Band minimum with anisotropic spin–orbit coupling, in a centred rectangular lattice with plane group cm

A spin-½ particle in the infinite plane has H = p² + 0.5 p₁σy − 0.25 p₂σx + V, where p₁ and p₂ are the components of −i∇ along ∇x and across it (on the side of ∇y), and

V = −2 C₁ + 2.5 C₂
C₁ = cos x cos y
C₂ = cos 2x sin 2y

The coordinates are the phases bᵢ·r of the conventional cell's reciprocal basis, so ∇² = ∂x² + 1.5∂y², with energies in units of ħ²b₁²/2m. Reciprocal vectors G = (h, j) have integer entries with h + j even, and |G|² = h² + 1.5j². Bound its least energy E₁ over all Bloch vectors.

Bounds are rounded outwards (lower ones down, upper ones up), and squared distances are rounded up. Percentages come from the printed numbers.

Term by term V ≥ −(2×1 + 2.5×1) = −4.5, and subdividing the cell proves V ≥ v = −4.01. First bound E₀, the least energy of p² + V, whose eigenfunction is positive and so fully symmetric.

function | t = p² | mean square
f₁ = 1 | 0 | 1
f₂ = cos x cos y | 2.5 | 1/4
f₃ = cos x sin y | 2.5 | 1/4
f₄ = cos 2x | 4 | 1/2
f₅ = cos 2y | 6 | 1/2
f₆ = cos 2x cos 2y | 10 | 1/4
f₇ = cos 2x sin 2y | 10 | 1/4
f₈ = cos 3x sin y | 10.5 | 1/4
f₉ = cos x sin 3y | 14.5 | 1/4
f₁₀ = cos 3x sin 3y | 22.5 | 1/4

C₁f₁ = f₂
C₂f₁ = f₇
Vf₁ = −2 f₂ + 2.5 f₇
C₁f₂ = (1/4) f₁ + (1/4) f₄ + (1/4) f₅ + (1/4) f₆
C₂f₂ = (1/4) f₃ + (1/4) f₈ + (1/4) f₉ + (1/4) f₁₀
Vf₂ = −0.5 f₁ + 0.625 f₃ − 0.5 f₄ − 0.5 f₅ − 0.5 f₆ + 0.625 f₈ + 0.625 f₉ + 0.625 f₁₀

Orthogonal to f₁ and f₂, p² + V ≥ t + v ≥ 2.5 − 4.01 = −1.51. So E = −1.646 is a lower bound if the Schur complement of p² + V − E on f₁ and f₂ is nonnegative. Each other function lowers that by at most the product of its couplings over t + v − E, which leaves [[a, b], [b, c]], with
a = 1.646 − 1.5625/7.636 ≥ 1.4413
c = 1.0365 − (25/256)/0.136 − 0.125/1.636 − 0.125/3.636 − 0.0625/7.636 − (25/256)/8.136 − (25/256)/12.136 − (25/256)/20.136 ≥ 0.1745
b = −0.5
As a > 0 and ac ≥ b², E₀ ≥ −1.646. From above, f₁ + u f₂ has energy (−u + 0.625 u²)/(1 + 0.25 u²), and u = 0.7 gives E₀ ≤ −0.350. More functions give −0.55323 ≤ E₀ ≤ −0.55322.

Without V the least energy is min [p² − 0.5 |p|] = −0.0625, so E₁ ≥ −4.0725. Multiplying the minimizing spinor plane wave by that eigenfunction gives E₁ ≤ E₀ − 0.0625 ≤ −0.6157. Completing squares, H = (p₁ + 0.25σy)² + (p₂ − 0.125σx)² − 0.078125 + V. A gauge field, even a matrix one, can't bring the kinetic energy below that of the spinor's modulus, so this diamagnetic inequality gives E₁ ≥ E₀ − 0.078125 ≥ −0.6314. Or give a share s of p² to the spin terms and the rest to V, and add the two parts' least energies. These rows include the best of s = 0.1, 0.2, …, 0.9:

s | spin part ≥ | lattice part ≥ | E₁ ≥
0.1 | −0.6250 | −0.6131 | −1.2381
0.3 | −0.2084 | −0.7788 | −0.9872
0.5 | −0.1250 | −1.0502 | −1.1752

V's symmetries, with the spin turned to match, and time reversal leave 1/4 of the zone, a quadrilateral with corners Γ = (0, 0), (1, 0), (1, 1/6) and (0, 5/6). Keep 138 spinor waves, and use H ≥ p² − 0.5 |p| − 4.01 on the rest, with |p| ≥ |G| − max |k|, in a Schur complement at energy 1.1, to get a lower matrix. Cut the domain into cells, and let μ be the lower matrix's least eigenvalue at k, which is at most the lowest band there. For any point c, μ − |k − c|² is concave in k, so its least value at the corners bounds the whole cell. With rounded entries, eight triangles give E₁ ≥ −0.6631:

corners | μ there | c | squared distance to c | least difference
Γ, (1/2, 0), (1/2, 1/12) | −0.5754, −0.5769, −0.5713 | (0.25, 0.02) | 0.0631, 0.0631, 0.0686 | −0.6400
Γ, (1/2, 1/12), (1/4, 1/4) | −0.5754, −0.5713, −0.5730 | (0.25, 0.04) | 0.0649, 0.0654, 0.0662 | −0.6403
Γ, (1/2, 1/2), (0, 5/12) | −0.5754, −0.4071, −0.5068 | (0.18, 0.18) | 0.0810, 0.2560, 0.1165 | −0.6631
(0, 5/12), (1/2, 1/2), (0, 5/6) | −0.5068, −0.4071, −0.3143 | (0.15, 0.47) | 0.0268, 0.1239, 0.2206 | −0.5349
(1/4, 1/4), (1/2, 1/12), (1/2, 1/2) | −0.5730, −0.5713, −0.4071 | (0.37, 0.17) | 0.0240, 0.0282, 0.1803 | −0.5995
(1/2, 0), (1, 0), (1/2, 1/12) | −0.5769, −0.2801, −0.5713 | (0.5, 0.02) | 0.0006, 0.2506, 0.0061 | −0.5775
(1/2, 1/12), (1, 0), (1, 1/6) | −0.5713, −0.2801, −0.3143 | (0.5, 0.08) | 0.0001, 0.2596, 0.2613 | −0.5756
(1/2, 1/12), (1, 1/6), (1/2, 1/2) | −0.5713, −0.3143, −0.4071 | (0.5, 0.16) | 0.0089, 0.2501, 0.1734 | −0.5805

Ritz's value at about (0.252, 0), found by the bisection below, gives E₁ ≤ −0.621214. The slack is the distance to the best upper bound, as a share of E₀ − E₁ ≈ 0.0680. Now bisect the worst cell repeatedly, each half keeping its parent's bound if that is better. Here the corner values and distances aren't rounded.

method | E₁ ≥ | slack | time
diamagnetic | −0.6314 | 15% | –
sharing, s = 0.3 | −0.9872 | 538% | –
two triangles | −0.8191 | 291% | 22 ms
eight triangles | −0.6589 | 55% | 0.1 s
30 triangles | −0.62133 | 0.17% | 0.9 s
120 triangles | −0.621218 | 0.0059% | 2.7 s

So −0.621218 ≤ E₁ ≤ −0.621214. At Γ the band is at least −0.5754, so the minimum isn't there. The spin terms gain between 1.08 and 1.09 times what they do without V. At other couplings:

spin–orbit terms times | E₀ − E₁ | without V | a near-best k
0.5 | [0.0169, 0.0170] | 0.0156 | (0.13, 0)
1 | [0.0679, 0.0680] | 0.0625 | (0.25, 0)
1.5 | [0.1533, 0.1534] | 0.1406 | (0.38, 0)